Boundary terms in a cluster bound for the Kondo–Heisenberg model on the trimerized chain at n = 1/3

Spin-½ electrons move on an infinite one-dimensional lattice with sites A, B and C in each cell. Each site i also has a localized spin ½, labelled i′. Each cell's bonds, with the far end's cell offset in brackets, are of two types:
  α (in trimers): A–B, B–C, with t = 1, J′ = 0.5
  β (between trimers): C–A(1), with t = 0.7, J′ = 0.24
Each site has two bonds.

  H = Σ_bonds [−t T_ij + J′ S_i′·S_j′] + Σ_sites J_K S_i·S_i′,

with T_ij = Σ_σ (c†_iσ c_jσ + h.c.), n_i = n_i↑ + n_i↓ and S_i the spin at i. Here J_K = 1. There are n = 1/3 electrons per site, or 1 per cell, and e is the ground-state energy per site.

Take the cluster A0 B0 C0 A1, with sites numbered 1 to 4 in that order. Sites are named by position, so B1 is site B of cell 1. Which equalities between the means of equivalent operators raise its lower bound on e most, starting from equal weights?

Bounds are rounded outwards (lower ones down, upper ones up). Gaps and percentages come from the printed numbers.

Averaging a ground state over the lattice's symmetries keeps its energy and gives equivalent terms equal means. The equivalent sites are A ~ C. So if a cluster operator h has the same total coefficient, for each type of term, as one cell of H − μ Σ n_i, then 3e − μ = ⟨h⟩, which is at least the lowest level λ of h over all sectors of particle number and Sᶻ. Each bound has its own best μ, and a cluster's means refer to a mixture of the lowest states of h with the right density. The cluster has the bonds α 12 23, β 34. Equal weights give
  h = −(T_12 + T_23) − 0.7 T_34 + (2/3)(S_1·S_1′ + S_3·S_3′ + S_4·S_4′) + S_2·S_2′ + 0.5(S_1′·S_2′ + S_2′·S_3′) + 0.24 S_3′·S_4′ − μ[(2/3)(n_1 + n_3 + n_4) + n_2],
and e ≥ −0.8744 at μ ≈ −1.94. The largest sector has 346 states. Some of the means that should agree are (uncertified)
  S_1·S_1′ −0.060, S_3·S_3′ −0.170, S_4·S_4′ −0.003;
  T_12 0.597, T_23 0.885;
  S_1′·S_2′ −0.627, S_2′·S_3′ −0.316;
  n_1 0.251, n_3 0.539, n_4 0.140.

Upper bounds come from trial states. Uncorrelated sites, filled at random so as to minimize just the on-site terms, have energy −0.25. A Fermi sea among frozen local spins (hardly any net spin) gives e ≤ −0.6858. Matrix-product states of bond dimension 16, 40 and 100 give e ≤ −0.7858, −0.7941 and −0.7951. A gap is the distance from a lower bound to −0.7951, relative to the energy −0.25 + 0.7951 = 0.5451 gained over the uncorrelated sites.

If operators F and G are equivalent in the lattice, a multiple of F − G may be added to h, and the best one forces ⟨F⟩ = ⟨G⟩. We write S_ij = ½ c†_i σ c_j + h.c. (σ being the Pauli matrices). For the five types of operator whose means disagree most, among simple ones on up to three orbitals, imposing just the most violated relation gives
  n_3 − n_4, with mean 0.399: e ≥ −0.8490;
  S_2′·S_3′ − S_1′·S_2′, with mean 0.311: e ≥ −0.8693;
  T_23 − T_12, with mean 0.288: e ≥ −0.8652;
  n_1 S_2′·S_3′ − n_3 S_1′·S_2′, with mean 0.247: e ≥ −0.8644;
  n_4 S_3′·S_4′ − n_3 S_3′·S_4′, with mean 0.192: e ≥ −0.8596.
Each step below makes such trials and keeps the best, reoptimizing all coefficients. An arrow is a translation, and ~ another symmetry.
step | F | G | their sites | ⟨F⟩, ⟨G⟩ before | both after | lower bound | its rise as a share of the starting gap
1 | n_3 | n_4 | C0 ~ A1 | 0.539, 0.140 | 0.358 | −0.8490 | 32%
2 | S_3·S_3′ | S_4·S_4′ | C0 ~ A1 | 0.021, −0.185 | −0.065 | −0.8411 | 10%
3 | S_2′·S_3′ | S_1′·S_2′ | B0 C0 ~ A0 B0 | −0.342, −0.599 | −0.479 | −0.8380 | 3.9%
4 | T_23 | T_12 | B0 C0 ~ A0 B0 | 0.669, 0.584 | 0.646 | −0.8373 | 0.9%
5 | S_3′·S_23 | S_1′·S_12 | C0 B0 ~ A0 B0 | −0.118, −0.198 | −0.112 | −0.8356 | 2.1%
6 | S_4′·S_34 | S_3′·S_34 | A1 C0 ~ C0 A1 | −0.072, −0.093 | −0.082 | −0.8352 | 0.5%
7 | S_2′·S_23 | S_2′·S_12 | B0 C0 ~ B0 A0 | 0.014, 0.005 | 0.013 | −0.8352 | 0%
8 | S_1′·S_2 | S_2·S_3′ | A0 B0 ~ B0 C0 | −0.021, −0.027 | −0.025 | −0.8350 | 0.3%
9 | n_1 S_2′·S_3′ | n_3 S_1′·S_2′ | A0 B0 C0 ~ C0 A0 B0 | −0.167, −0.175 | −0.170 | −0.8349 | 0.1%

Steps 5, 6, 7, 8 and 9 bring in operators that h did not contain. Rounded to three decimals, the final certificate, at μ = −1.871, adds to h
  0.565(n_3 − n_4) + 0.423(S_3·S_3′ − S_4·S_4′) + 0.071(S_2′·S_3′ − S_1′·S_2′) + 0.074(T_23 − T_12) + 0.227(S_3′·S_23 − S_1′·S_12) + 0.128(S_4′·S_34 − S_3′·S_34) + 0.099(S_2′·S_23 − S_2′·S_12) + 0.232(S_1′·S_2 − S_2·S_3′) + 0.082(n_1 S_2′·S_3′ − n_3 S_1′·S_2′).
With 0, 1, 2, … electrons the lowest levels are about −0.623, −0.634, −0.634, −0.16, 0.41, 1.88, 4.01, 7.09, 10.59. The proved minimum gives e ≥ [−0.6339 − 1.871]/3 ≥ −0.8350. A separate certificate, not shown, has less rounded coefficients, and its own minimum over all particle numbers gives −0.8349.

Optimizing the weights of H's terms imposes 6 relations and gives −0.8353. Whole families (on any orbitals, primed or not), with d_i = n_i↑ n_i↓, P_ij = c†_i↑ c†_i↓ c_j↓ c_j↑ + h.c., X_ij = Σ_σ (c†_iσ c_jσ + h.c.) n_i,−σ, Y_ij = Σ_σ (c†_iσ c_jσ + h.c.)(n_i,−σ − n_j,−σ)² and R_kij = c†_k↑ c†_k↓ (c_i↓ c_j↑ + c_j↓ c_i↑) + h.c., add to that:
family | more relations | lower bound | share of that gap closed
+ n_k S_i·S_j | 17 | −0.8346 | 1.7%
+ S_k·S_ij | 6 | −0.8348 | 1.2%
+ S_i·S_j | 5 | −0.8348 | 1.2%
+ the families on up to two orbitals together | 19 | −0.8347 | 1.5%
+ the families on up to three orbitals together | 62 | −0.8341 | 3.0%
The single families' largest mismatches at the optimized weights are n_4 S_3′·S_4′ −0.105 against n_3 S_3′·S_4′ −0.112; S_4′·S_34 −0.068 against S_3′·S_34 −0.089; S_3·S_4′ 0.006 against S_3′·S_4 −0.012.
The families n_i n_j, X_ij, Y_ij, n_k T_ij, d_k S_i·S_j, d_i, P_ij, R_kij, n_i d_j, d_i d_j and d_k T_ij, with 34 relations in all, gain next to nothing alone and have no row. The last row took 1 s from a warm start, and the nine chosen relations reach 98% of its gain over their starting point.

The gap 0.0390 of the best bound splits among the terms of H by the difference of their uncertified means:
term | coefficient per site | mean in the bound | in the best trial state | part of the gap
S_i·S_i′ on A and C | 2/3 | −0.078 | −0.109 | −0.021
S_i·S_i′ on B | 1/3 | −0.040 | −0.005 | 0.012
T_ij on α bonds | −2/3 | 0.658 | 0.629 | 0.019
S_i′·S_j′ on α bonds | 1/3 | −0.476 | −0.477 | −0.0003
T_ij on β bonds | −7/30 | 0.604 | 0.530 | 0.017
S_i′·S_j′ on β bonds | 0.08 | −0.381 | −0.237 | 0.012

Result: −0.8341 ≤ e ≤ −0.7951, a gap of 7.2%. The lower bound comes from adding the families on up to three orbitals together, by a separate certificate that is not shown. The best mean-field energy found, −0.6858, is too high by 0.1093 to 0.1483.